The Neumann gap of a polyomino of 15 squares

· · · A · ·
· · B C · ·
· · D E F G
· H I J · ·
K L M · · ·
· · N O · ·

With ∂ψ/∂n = 0 on the boundary of these 15 unit squares, the continuum −∇² has λ₁ = 0. Bound λ₂. How good are the upper bounds from its area and moments?

Bounds are rounded outwards (lower ones down, upper ones up). Widths and ratios come from the printed bounds.

Let m be the mean of ψ on a square. Over adjacent pairs, Σ(m − m′)² ≤ ∫|∇ψ|², and the variance within the squares is at most ∫|∇ψ|²/π². Adding the variances between and within them gives 1/λ₂ ≤ 1/a + 1/π², where a is the gap of the squares' graph Laplacian.

Dropping CE, EJ and LM leaves a tree. Join every pair of squares by its path. By Cauchy–Schwarz, 15/a is at most the largest total length of the paths through one link.

link | smaller side | sizes | each side's summed distances to it | total length
DI | ABCDEFG | 7, 8 | 12, 13 | 7×8 + 8×12 + 7×13 = 243
BD | ABC | 3, 12 | 3, 27 | 3×12 + 12×3 + 3×27 = 153
DE | EFG | 3, 12 | 3, 27 | 3×12 + 12×3 + 3×27 = 153
HI | HKL | 3, 12 | 3, 26 | 3×12 + 12×3 + 3×26 = 150
IM | MNO | 3, 12 | 3, 26 | 3×12 + 12×3 + 3×26 = 150
BC | AC | 2, 13 | 1, 39 | 2×13 + 13×1 + 2×39 = 117
EF | FG | 2, 13 | 1, 39 | 2×13 + 13×1 + 2×39 = 117
HL | KL | 2, 13 | 1, 38 | 2×13 + 13×1 + 2×38 = 115
MN | NO | 2, 13 | 1, 38 | 2×13 + 13×1 + 2×38 = 115
AC | A | 1, 14 | 0, 52 | 14 + 52 = 66
FG | G | 1, 14 | 0, 52 | 14 + 52 = 66
KL | K | 1, 14 | 0, 51 | 14 + 51 = 65
NO | O | 1, 14 | 0, 51 | 14 + 51 = 65
IJ | J | 1, 14 | 0, 31 | 14 + 31 = 45

So a ≥ 5/81 and λ₂ ≥ 0.0613. The full Laplacian has the diagonal (1, 2, 3, 3, 4, 2, 1, 2, 4, 2, 1, 3, 3, 2, 1). With 0.167 taken off it, the pivots are 0.833, 1.83, 1.09, 2.01, 1.79, 1.28, 0.049, 1.83, 0.164, −127, 0.833, 1.05, 1.59, 1.20, 0.0023. Only J's is negative, so a > 0.167 and λ₂ ≥ 0.164. From above, try a bilinear ψ with these corner values:

  ·   ·   · −16 −16   ·   ·
  ·   · −12 −14 −15   ·   ·
  ·   ·  −9 −10 −13 −17 −19
  ·   9   2  −4  −9 −17 −19
 15  12  10   4  −4   ·   ·
 15  14  15  18  22   ·   ·
  ·   ·  19  21  21   ·   ·

Summed from A to O, ∫|∇ψ|² = (16 + 88 + 82 + 532 + 250 + 256 + 24 + 328 + 600 + 516 + 34 + 84 + 636 + 112 + 46)/6 = 1802/3, ∫ψ² = (8380 + 4600 + 6124 + 1252 + 3040 + 7180 + 11676 + 2608 + 624 + 636 + 7072 + 5892 + 5268 + 12046 + 15148)/36 = 45773/18 and ∫ψ = −1/2. Without its mean, ψ gives λ₂ ≤ 0.237. On triangles of diameter h, Crouzeix–Raviart elements with Liu's correction, and conforming linear ones, give these lower and upper bounds:

h | edges | lower | upper | width/upper | time
1 | 103 | 0.182 | 0.240 | 24% | 6 ms
1/2 | 386 | 0.197 | 0.220 | 10% | 10 ms
1/4 | 1492 | 0.2036 | 0.2121 | 4.0% | 30 ms
1/8 | 5864 | 0.2061 | 0.2095 | 1.6% | 0.2 s (also bounding λ₃ to λ₆)

From the picture's lower left corner, the centroid is (29/10, 83/30), the variances of x and y are 457/300 and 1931/900, and their covariance is 52/75. So 2x + 3y, less its mean, gives λ₂ ≤ 0.386, which is 1.8 times the table's 0.2095. The disc of equal area (Szegő–Weinberger) gives 1.8412²π/15 ≤ 0.711, or 3.4 times.